Counting the bound states of the well sech⁴(r)

In the continuum in three dimensions, H = −∇² + V(r) (ħ = 1, mass ½), with V(r) = −200 sech⁴(r). For E = 0, −40 and −90, limit the number N(ℓ) of levels below E with angular momentum ℓ, and the total Σ(2ℓ + 1)N(ℓ).

Limits and their constants are rounded outwards to the digits shown (lower ones down, upper ones up), before being turned into whole counts. The tables' limits and the percentages come from the printed numbers.

In t = ln r, N(ℓ) counts the levels of −d²/dt² − q below −λ², where λ = ℓ + ½ and q = r²(E − V). At E = 0, q = 200r² sech⁴(r), which peaks at r ≈ 0.77. As q ≤ 40.1 ≤ 6.5², only ℓ ≤ 5 can count (Hardy). Each nodal interval needs its own share of ∫q₊^p dt, where q₊ = max(q, 0) (Bargmann for p = 1, otherwise Glaser–Martin–Grosse–Thirring):
∫q₊ dt ≈ 59.086, times 1/2, gives N ≤ 29.55/λ
∫q₊² dt ≈ 1612.4, times 3/16, gives N ≤ 302.4/λ³
∫q₊⁴ dt ≈ 1797000, times 945/8192, gives N ≤ 207300/λ⁷
∫√q₊ dt ≈ 14.142, times 2/π, gives N ≤ 9.01, as V is monotonic (Calogero–Cohn)
Solvable wells in t, with y ∝ r^b, give both limits. Morse's c + A(2y − y²) has ⌈(√A − √(λ² − c))/|b| − ½⌉ levels. Pöschl and Teller's c + Ay/(1 + y)² has ⌈(√(A + b²/4) − 2√(λ² − c))/b − ½⌉ levels. A negative count means none. Interval arithmetic proves:
(a) Aimed at ℓ = 4, y = √(r/0.77) allows q ≥ −161.6 + 200(2y − y²), so N ≥ ⌈27.784 − 2√(λ² + 161.6)⌉.
(b) Aimed at ℓ = 0, y = (r/0.86)^(3/2) allows q ≥ −1.22 + 39(2y − y²), so N ≥ ⌈3.663 − 2√(λ² + 1.22)/3⌉.
(c) Aimed at ℓ = 4, y = (r/0.75)³ allows q ≤ 8.79 + 128y/(1 + y)², so N ≤ ⌈3.305 − 2√(λ² − 8.79)/3⌉ for λ² > 8.79.
(d) Aimed at ℓ = 0, y = (r/0.62)^(5/2) allows q ≤ 0.14 + 200y/(1 + y)², so N ≤ ⌈5.179 − 4√(λ² − 0.14)/5⌉.
The table has the three integral limits that depend on λ, which are to be rounded down, and the lettered ones, which are to be rounded up. Then come the range that all the limits prove, Calogero and Cohn's included, and the true N from a validated node count.
ℓ | p=1 | p=2 | p=4 | (a) | (b) | (c) | (d) | proved | N
0 | 59.1 | 2420 | 26600000 | 2.33 | 2.85 | none | 4.92 | 3–5 | 4
1 | 19.7 | 89.6 | 12200 | 2.18 | 2.42 | none | 4.02 | 3–5 | 4
2 | 11.9 | 19.4 | 340 | 1.87 | 1.84 | none | 3.21 | 2–4 | 3
3 | 8.45 | 7.06 | 32.3 | 1.41 | 1.21 | 2.07 | 2.40 | 2–3 | 2
4 | 6.57 | 3.32 | 5.55 | 0.81 | 0.57 | 1.05 | 1.60 | 1–2 | 1
5 | 5.38 | 1.82 | 1.37 | 0.08 | −0.08 | 0.22 | 0.79 | 1 | 1
The total, 65, is bracketed by 3 + 9 + 10 + 14 + 9 + 11 = 56 and 5 + 15 + 20 + 21 + 18 + 11 = 90. For ℓ ≤ 5, Bargmann alone allows 336, and all the integrals 168. Numerically, as λ rises from ½, N drops at λ ≈ 1.625, 3.028, 4.384 and 5.707. These have Σλ ≈ 14.744 and Σλ³ ≈ 302.19, which are 50% and 99.9% of their Lieb–Thirring limits, 29.55 and 302.4.

At E = −40, q = 40r²(5 sech⁴(r) − 1), which peaks at r ≈ 0.59 and vanishes at 0.958. As q ≤ 22.1 ≤ 5.5², only ℓ ≤ 4 can count. The integrals are about 25.796, 390.54, 133020 and 8.3153, so N ≤ 12.90/λ, 73.23/λ³, 15350/λ⁷ and 5.30.
(a) Aimed at ℓ = 0, y = (r/0.59)^(3/2) allows q ≥ −1.71 + 21(2y − y²), so N ≥ ⌈2.555 − 2√(λ² + 1.71)/3⌉.
(b) Aimed at ℓ = 3, y = (r/0.55)⁴ allows q ≤ 6.41 + 68y/(1 + y)², so N ≤ ⌈1.622 − √(λ² − 6.41)/2⌉ for λ² > 6.41.
(c) Aimed at ℓ = 0, y = (r/0.5)^(5/2) allows q ≤ 0.1 + 96y/(1 + y)², so N ≤ ⌈3.451 − 4√(λ² − 0.1)/5⌉.
ℓ | p=1 | p=2 | p=4 | (a) | (b) | (c) | proved | N
0 | 25.8 | 586 | 1970000 | 1.62 | none | 3.15 | 2–4 | 2
1 | 8.60 | 21.7 | 899 | 1.22 | none | 2.28 | 2–3 | 2
2 | 5.16 | 4.69 | 25.2 | 0.67 | none | 1.47 | 1–2 | 1
3 | 3.69 | 1.71 | 2.39 | 0.06 | 0.42 | 0.67 | 1 | 1
4 | 2.87 | 0.81 | 0.42 | −0.57 | −0.23 | −0.14 | 0 | 0
The total, 20, is bracketed by 2 + 6 + 5 + 7 = 20 and 4 + 9 + 10 + 7 = 30.

At E = −90, q = 200r² sech⁴(r) − 90r², which peaks at r ≈ 0.43 and vanishes at 0.653. As q ≤ 9.19 ≤ 3.5², only ℓ ≤ 2 can count. The integrals are about 9.9344, 61.7605, 3610.0 and 5.0517, so N ≤ 4.968/λ, 11.59/λ³, 416.5/λ⁷ and 3.22.
(a) Aimed at ℓ = 0, y = (r/0.43)² allows q ≥ 9.1(2y − y²), so N ≥ ⌈1.008 − λ/2⌉.
(b) Aimed at ℓ = 2, y = (r/0.41)⁴ allows q ≤ 2.48 + 28y/(1 + y)², so N ≤ ⌈0.915 − √(λ² − 2.48)/2⌉ for λ² > 2.48.
(c) Aimed at ℓ = 0, y = (r/0.35)³ allows q ≤ 0.19 + 44y/(1 + y)², so N ≤ ⌈1.767 − 2√(λ² − 0.19)/3⌉.
ℓ | p=1 | p=2 | p=4 | (a) | (b) | (c) | proved | N
0 | 9.94 | 92.8 | 53400 | 0.75 | none | 1.61 | 1–2 | 1
1 | 3.32 | 3.44 | 24.4 | 0.25 | none | 0.82 | 1 | 1
2 | 1.99 | 0.75 | 0.69 | −0.25 | −0.05 | 0.13 | 0 | 0
The total, 4, is bracketed by 1 + 3 = 4 and 2 + 3 = 5.